Two fermions and an impurity in a one-dimensional trap

Two identical fermions A of mass 2 and an atom B of mass 1 move on a continuous line, each in a harmonic trap with ħ = ω = 1. Pairs repel by gδ(x − x′), with g(AB) = 5. E is the lowest level of even parity of the internal motion, without the centre of mass's ½.

Bounds are rounded outwards (lower ones down, upper ones up). Gaps come from the printed numbers.

In mass-scaled coordinates this is a plane oscillator, where a pair of reduced mass μ makes a δ line of strength γ = g√μ: 5√(2/3) = 4.0825 for AB. Each ordering fills a wedge of angle φ, with cos²φ = 1 × (2/3)/2² = 1/6 (65.905°) for AAB and cos²φ = (2/3) × (2/3)/1² = 4/9 (48.190°) for ABA. Free levels are 3, 5, 5, 7, 7, 7, 9, 9, …, and hard cores on all three pairs give 1 + 180°/65.905° in AAB, so 3 ≤ E ≤ 3.732.

In the free state with (1, 1) quanta along and across AA, √π V = 2 × 4.0825 × 5/12 ≈ 3.402, so first order estimates 3 + 3.402/√π = 4.919, beyond even the hard-core value.

Weinstein weakens each line by letting it act on only n Hermite modes. With G their free resolvent, each negative eigenvalue of 1/γ + G(ε) is a level lifted above ε. Take ε = 3.27 and the mode exp(−x²/2), which leaves 2.77 for the motion across. On one line G = Γ(−1.135)/2Γ(−0.635) = −0.9338. Between lines √π G = Σⱼ C(2j, j) 4⁻ʲ cos²ʲφ/(2j + 1 − ε):
AB and the other AB: −1/2.27 − (2/9)/0.27 + (2/27)/1.73 + (20/729)/3.73 + (70/6561)/5.73 + …, so the whole series gives G = −0.6831.
On the normalized difference of the AB modes, 1/γ + G = 0.2449 − 0.9338 + 0.6831 ≈ −0.0058. Of one free level under 3.27, none can stay, so E ≥ 3.27. At 3.32, 0.089 lifts zero of one, too few.

Rayleigh–Ritz with polynomials in each wedge's polar coordinates gives upper bounds. Gaps are relative to the shift from 3, about 0.560.
n | trial functions | lower | upper | gap | time
1 | hard cores | 3.27 | 3.74 | 84% | 40 ms
2 | 10 | 3.558 | 3.597 | 7.0% | 50 ms
4 | 36 | 3.559693 | 3.559750 | 0.010% | 60 ms
8 | 78 | 3.5597219 | 3.5597246 | 0.00048% | 80 ms
16 | 170 | 3.55972405 | 3.55972428 | 4.1×10⁻⁵% | 0.14 s
So 3.55972405 ≤ E ≤ 3.55972428.

The same methods enclose the other low levels of this symmetry.
level | free | bounds (lower at n = 8) | all cores hard
second | 5 | [5.531298, 5.531309] | 3 + 180°/65.905° ≈ 5.731 in AAB
third | 5 | [6.154057, 6.154058] | 1 + 360°/65.905° ≈ 6.462 in AAB
fourth | 7 | [7.508339, 7.508373] | 5 + 180°/65.905° ≈ 7.731 in AAB
fifth | 7 | [7.713959, 7.713960] | 3 + 360°/65.905° ≈ 8.462 in AAB
sixth | 7 | [8.137194, 8.137195] | 1 + 360°/48.190° ≈ 8.470 in ABA

Scaling all couplings:
g(AB) | lower at n = 16 | upper
0.5 | 3.1587001 | 3.1587002
2.5 | 3.4444920 | 3.4444922
10 | 3.6371412 | 3.6371417
50 | 3.7109727 | 3.7109734